Weighted clusters for the spin-1/2 XY model in a field on the stacked kagome lattice, J = (1, 0.5), Δ = 0, h = 0.6

Spins 1/2 sit on the infinite stacked kagome lattice (identical layers directly above each other). Its 3D cell has three sites (A1 to A3), and A2(0,1,0) is A2 shifted by (0,1,0) cells. Each cell's nine bonds form two symmetry classes:
class 1, J₁ = 1: A1–A2, A1–A2(0,1,0), A1–A3, A1–A3(−1,1,0), A2–A3, A2–A3(−1,0,0) (in a layer, making sheets)
class 2, J₂ = 0.5: A1–A1(0,0,1), A2–A2(0,0,1), A3–A3(0,0,1) (between layers, making chains)
H = Σ J (SˣᵢSˣⱼ + SʸᵢSʸⱼ + Δ SᶻᵢSᶻⱼ) − h Σ Sᶻᵢ counts each bond once, with Δ = 0, h = 0.6 and ħ = 1. Bound the ground-state energy per site, e.

Bounds are rounded outwards (lower ones down, upper ones up). Unless stated otherwise, gaps and percentages come from the printed numbers.

Let t₁, t₂ be the means of ⟨SˣSˣ + SʸSʸ⟩ over each class, z₁, z₂ those of ⟨SᶻSᶻ⟩ over each class and m that of ⟨Sᶻ⟩ over the sites. Then e = 2t₁ + 0.5 t₂ − 0.6 m. Let each bond take the field 0.12 |J| from each end. One bond splits by its total Sᶻ, with levels −0.5, 0.5, −0.12, 0.12 in class 1; −0.25, 0.25, −0.06, 0.06 in class 2. Term by term, e ≥ −2 × 0.5 − 0.25 = −1.2500.

Any state bounds e from above. These repeat a unit along the given cell vectors, perhaps with commuting or disjoint gates on top, so that interval arithmetic can evaluate them on the infinite lattice.
optimized unit | repeated by | e ≤
six unentangled spins | (1,0,0) (0,1,0) (0,0,2) | −0.435 + 10⁻⁶
six spins with 18 commuting gates exp(−iθSᶻSᶻ), one a bond, in local axes | (1,0,0) (0,1,0) (0,0,2) | −0.4488
one 12-site cluster | (1,0,0) (1,−2,0) (0,0,2) | −0.4438
one 12-site cluster joined by one 4-site, two 3-site and one 2-site gate | (1,0,0) (1,−2,0) (0,0,2) | −0.4490

For Anderson's cluster bound, spread one cell's total couplings, 6 for t₁, 1.5 for t₂, 0 for z₁, 0 for z₂ and −1.8 for m, over the matching terms in a cluster, to make an operator W. Averaged over its symmetry copies, ⟨W⟩ = 3e in the ground state, so e ≥ λ/3 for its lowest eigenvalue λ. The weights can be tuned, and other terms added with weights that cancel over equivalent places, since neither changes that average. These are six of 42 clusters tried with tuned weights, each the best trade-off of bound and simplicity in its size range, except V, picked as a weaker contrast:
I, a class-1 triangle with two of its twelve neighbours: A1, A2, A3, A2(0,0,1), A2(0,0,−1)
II, A1 with its six neighbours: A1, A1(0,0,1), A1(0,0,−1), A2, A3, A2(0,1,0), A3(−1,1,0)
III, A1 with its six neighbours and two further sites: A1, A2, A3, A2(0,1,0), A3(−1,1,0), A1(0,0,1), A1(0,0,−1), A2(0,0,1), A2(0,0,−1)
IV, a class-2 bond with its ten neighbours: A1, A1(0,0,1), A1(0,0,−1), A1(0,0,2), A2, A3, A2(0,1,0), A2(0,0,1), A3(0,0,1), A2(0,1,1), A3(−1,1,0), A3(−1,1,1)
V, a square with six of its 14 neighbours and two further sites: A1, A2, A2(0,0,1), A1(0,0,1), A3, A3(0,0,1), A3(0,0,−1), A3(0,0,2), A1(0,0,−1), A2(0,0,−1), A1(0,0,2), A2(0,0,2)
VI, a class-2 bond with its ten neighbours and two further sites: A1, A1(0,0,1), A1(0,0,−1), A1(0,0,2), A1(0,0,−2), A1(0,0,3), A2, A3, A2(0,1,0), A2(0,0,1), A3(0,0,1), A2(0,1,1), A3(−1,1,0), A3(−1,1,1)

The table has certified lower bounds on e, with the number of free weights in brackets. The gap is from a row's best bound to the best trial state's energy, relative to that energy's magnitude, 0.4490.
cluster | sites | bonds by class | equal weights | tuned weights | added pair terms | added three-site terms | gap | seconds
I | 5 | 3+2 | −0.5702 | −0.5196 (4) | none free | −0.5194 (5) | 16% | 0.2
II | 7 | 6+2 | −0.5530 | −0.4971 (4) | none free | −0.4962 (5) | 11% | 2
III | 9 | 8+4 | −0.6060 | −0.4917 (20) | −0.4887 (36) | −0.4837 (150) | 7.7% | 6
IV | 12 | 12+7 | −0.5071 | −0.4776 (8) | −0.4751 (12) | −0.4733 (45) | 5.4% | 12
V | 12 | 12+9 | −0.4965 | −0.4914 (5) | −0.4913 (7) | −0.4909 (37) | 9.3% | 10
VI | 14 | 12+9 | −0.5141 | −0.4769 (11) | −0.4732 (21) | not run | 5.4% | 17
On VI, tuned weights close 57% of the gap from −0.5141 and added pair terms 5.7%.

Number the sites of IV from 1 to 12. Each row's terms share its weight evenly.
for | terms | equal weight | mean in a ground state of that W | tuned weight
t₁ | 1–5, 1–6, 1–7, 1–11, 2–8, 2–9, 2–10, 2–12 | 4 | −0.111 | 4.113
t₁ | 5–6, 7–11, 8–9, 10–12 | 2 | −0.207 | 1.887
t₂ | 1–2 | 3/14 | −0.290 | 0.809
t₂ | 1–3, 2–4 | 3/7 | −0.152 | 0.446
t₂ | 5–8, 6–9, 7–10, 11–12 | 6/7 | −0.276 | 0.245
z₁ | 1–5, 1–6, 1–7, 1–11, 2–8, 2–9, 2–10, 2–12 | 0 | −0.032 | 0.581
z₁ | 5–6, 7–11, 8–9, 10–12 | 0 | −0.061 | −0.581
z₂ | 1–2 | 0 | −0.082 | −0.2
z₂ | 1–3, 2–4 | 0 | 0.018 | 0.062
z₂ | 5–8, 6–9, 7–10, 11–12 | 0 | −0.050 | 0.138
m | 1, 2 | −0.3 | 0.084 | −0.93
m | 3, 4 | −0.3 | 0.432 | −0.083
m | 5, 6, 7, 8, 9, 10, 11, 12 | −1.2 | 0.121 | −0.787
Equal weights let m be 0.084 on site 1 but 0.432 on the equivalent site 3. Tuning gives these two terms the weights −0.47 and −0.042, and both means become 0.168 in a mixture of the tuned W's lowest states. For total Sᶻ = 0, 1, 2, 3, 4, W's lowest levels are −1.4081, −1.4327, −1.4327, −1.4324, −1.4114, and no other sector goes below the least of them. With these rounded weights, interval Cholesky factorization proves W ≥ −1.4328, so e ≥ −0.4776.

That optimum still tells apart operators that the lattice makes equivalent. Added terms equalize the sets (a) and (b) in turn.
set | added terms | mean just before its turn | weight
(a) | SˣSˣ + SʸSʸ on 1–8, 1–9, 1–10, 1–12, 2–5, 2–6, 2–7, 2–11 | 0.103 | −0.46
(a) | SˣSˣ + SʸSʸ on 3–5, 3–6, 3–7, 3–11, 4–8, 4–9, 4–10, 4–12 | 0.111 | 0.89
(a) | SˣSˣ + SʸSʸ on 5–9, 6–8, 7–12, 10–11 | 0.091 | −0.43
(b) | Sᶻ₁Sᶻ₈, Sᶻ₁Sᶻ₉, Sᶻ₁Sᶻ₁₀, Sᶻ₁Sᶻ₁₂, Sᶻ₂Sᶻ₅, Sᶻ₂Sᶻ₆, Sᶻ₂Sᶻ₇, Sᶻ₂Sᶻ₁₁ | 0.032 | 0.28
(b) | Sᶻ₃Sᶻ₅, Sᶻ₃Sᶻ₆, Sᶻ₃Sᶻ₇, Sᶻ₃Sᶻ₁₁, Sᶻ₄Sᶻ₈, Sᶻ₄Sᶻ₉, Sᶻ₄Sᶻ₁₀, Sᶻ₄Sᶻ₁₂ | 0.024 | −0.06
(b) | Sᶻ₅Sᶻ₉, Sᶻ₇Sᶻ₁₂, Sᶻ₆Sᶻ₈, Sᶻ₁₀Sᶻ₁₁ | 0.005 | −0.22
The 13 earlier weights are now 4.49, 1.51, 0.5, 1.08, −0.08, 0.54, −0.54, 0.25, −0.61, 0.36, −1.14, 0.03, −0.69. With this rounding, W ≥ −1.4257, so e ≥ −0.4753, a gain of 0.0023. With unrounded weights, the two steps bring 44% and 56% of the gain. The table's −0.4751 comes from a separate certificate, with the weights tuned to seven decimals.

The best lower bound is the table's entry for VI with added pair terms, whose certificate isn't printed. So −0.4732 ≤ e ≤ −0.4490, which is 0.0140 to 0.0382 below the unentangled state's −0.435. Diagonalizing 15 sites with periods (1,0,1) (1,−1,−1) (0,1,−3) gives an uncertified −0.4376, which the upper bound rules out for the infinite lattice.
uncertified mean | optimum of cluster VI | best trial state | difference × coefficient in e
t₁ | −0.1261 | −0.1147 | 0.0228
t₂ | −0.2246 | −0.2199 | 0.0024
z₁ | −0.0051 | 0.0143 | 0.0000
z₂ | −0.0030 | 0.0186 | 0.0000
m | 0.1810 | 0.1829 | −0.0011
The last column adds up to 0.0241, which differs from cluster VI's gap of 0.0242 owing to rounding.

Retuning cluster IV, without added terms, at other values of h gives these bounds, beside some of its uncertified means:
h | e ≥ | m
0 | −0.4275 | 0.00
0.2 | −0.4324 | 0.05
0.4 | −0.4489 | 0.11
0.8 | −0.5177 | 0.23
1 | −0.5694 | 0.29
1.4 | −0.7112 | 0.39
Used as a trial state at another h, the original ground state has energy e + (−m)(h − 0.6), which can't be below that row's bound. Since e ≤ −0.4490, h = 1 gives m ≤ (−0.5694 + 0.4490)/(−0.4) ≤ 0.301 and h = 0.2 gives m ≥ (−0.4324 + 0.4490)/0.4 ≥ 0.041.